Young-diagram inequalities for an SU(3) strip with three sites, two triangles and one square per cell

For each n ∈ ℤ, the sites aₙ, bₙ and cₙ have three states (colours), P swaps two sites, and

H = Σₙ [2 P(aₙ, bₙ) + 3 [P(aₙ, cₙ) + P(aₙ, bₙ₊₁) + P(bₙ, aₙ₊₁) + P(bₙ, cₙ₊₁) + P(cₙ, bₙ₊₁)]].

Bound the ground-state energy per cell, e, in exact rationals.

Bounds are rounded outwards (lower ones down, upper ones up), but values after ≈ are rounded to the nearest. The gap and percentages come from the printed bounds.

Averaged over n, let x = ⟨P(aₙ, bₙ)⟩, y = ⟨P(aₙ, cₙ)⟩, z = ⟨P(aₙ, bₙ₊₁) + P(bₙ, aₙ₊₁)⟩/2 and u = ⟨P(bₙ, cₙ₊₁) + P(cₙ, bₙ₊₁)⟩/2, so that e = 2x + 3y + 6z + 6u. A block here is two groups of sites, with one coupling inside each and one between them. The sum P(A) of all swaps in a group equals Σ(column − row) over the boxes of its Young diagram, which has at most three rows and is written by row lengths. The swaps across are P(A; B) = P(A ∪ B) − P(A) − P(B), and α⊗β → γ gives the diagrams of A, B and A ∪ B. A block's lowest level, averaged over its images under the lattice's symmetries, is a linear inequality on the means, and a linear program combines these.

Single bonds give x ≥ −1, y ≥ −1, z ≥ −1 and u ≥ −1, so e ≥ −2 − 3 − 6 − 6 = −17. Such blocks of three gain nothing in x, y, z and u alone.

Blocks of four sites:
- P(a₁, a₂; b₁, b₂) is least for [11]⊗[2] → [211], at −2 + 1 − 1 = −2, tied with [2]⊗[11] → [211] and [2]⊗[2] → [22], so x + z ≥ −1 (the last optimum had −2).
- P(b₁, a₂, b₃; c₂) is least for [21]⊗[1] → [211], at −2 − 0 = −2, so y + 2u ≥ −2 (was −3).
- P(b₁, b₃; a₂, c₂) is least for [11]⊗[2] → [211], at −2 + 1 − 1 = −2, tied with [2]⊗[11] → [211] and [2]⊗[2] → [22], so z + u ≥ −1 (was −2).
Then e = 2(x + z) + 2y + (y + 2u) + 4(z + u) ≥ −2 − 2 − 2 − 4 = −10. An optimal point is x = −1/2, y = −1, z = −1/2, u = −1/2.

Blocks of five sites:
- P(b₁, b₂, c₂, b₃; a₂) is least for [22]⊗[1] → [221], at −2 − 0 = −2, tied with [31]⊗[1] → [311], so x + y + 2z ≥ −2 (was −5/2).
- P(c₁, a₂, a₃, c₃; b₂) is least for [22]⊗[1] → [221], at −2 − 0 = −2, tied with [31]⊗[1] → [311], so x + z + 2u ≥ −2.
Then e = (8/5)(x + y + 2z) + (2/5)(x + z + 2u) + (7/5)(y + 2u) + (12/5)(z + u) ≥ −16/5 − 4/5 − 14/5 − 12/5 = −46/5 = −9.2. An optimal point is x = −2/5, y = −4/5, z = −2/5, u = −3/5.

Blocks of six sites:
- P(a₁, c₁, a₂, a₃, c₃; b₂) is least for [32]⊗[1] → [321], at 0 − 2 = −2, tied with [41]⊗[1] → [411], so x + 2z + 2u ≥ −2 (was −12/5).
Then e = (3/2)(x + y + 2z) + (1/2)(x + 2z + 2u) + (3/2)(y + 2u) + 2(z + u) ≥ −3 − 1 − 3 − 2 = −9. An optimal point is x = 0, y = −1, z = −1/2, u = −1/2.

All two-group blocks of up to six among nine consecutive sites (ordered a₁, b₁, c₁, a₂, …), with 18 unknowns, stay at −9.

From above, take products of antisymmetrized blocks. A swap is −1 inside one, and between blocks its mean is the chance of equal colours. Periods of 1, 2, 3 and 4 cells were searched.
- Single sites, repeated every cell: give colour 1 to a₁, colour 2 to b₁ and colour 3 to c₁. Then x = 0, y = 0, z = 0 and u = 0, so e ≤ 0.
- Pairs, repeated every cell: antisymmetrize a₁c₁ in colours {1, 2}; give colour 3 to b₁. Then x = 0, y = −1, z = 0 and u = 0, so e ≤ −3.
- Up to three sites, repeated every cell: antisymmetrize a₁c₁b₂ in a singlet. Then x = 1/3, y = −1, z = (1/3 − 1)/2 = −1/3 and u = (−1 + 1/3)/2 = −1/3, so e ≤ −19/3 ≈ −6.3333.

Numerically, weighted clusters of 9 sites certify e ≥ −8.720 (0.7 s for the best cluster tried), and a matrix-product state of bond dimension 32 certifies e ≤ −7.286 (4 s). The gap between the rational bounds −9 and −19/3 is 2.67, about 21% of the best upper bound's depth below the infinite-temperature energy of 17/3.

The matrix-product state has x = −0.032, y = −0.986, z = −0.338 and u = −0.372 (uncertified).

With coupling J on the y, z and u bonds, e = 2x + Jy + 2Jz + 2Ju. The inequalities above give:

J | optimal x, y, z, u | e ≥
0 to 2 | −1, −1, 0, −1/2 | −2 − 2J
2 to 8 | 0, −1, −1/2, −1/2 | −3J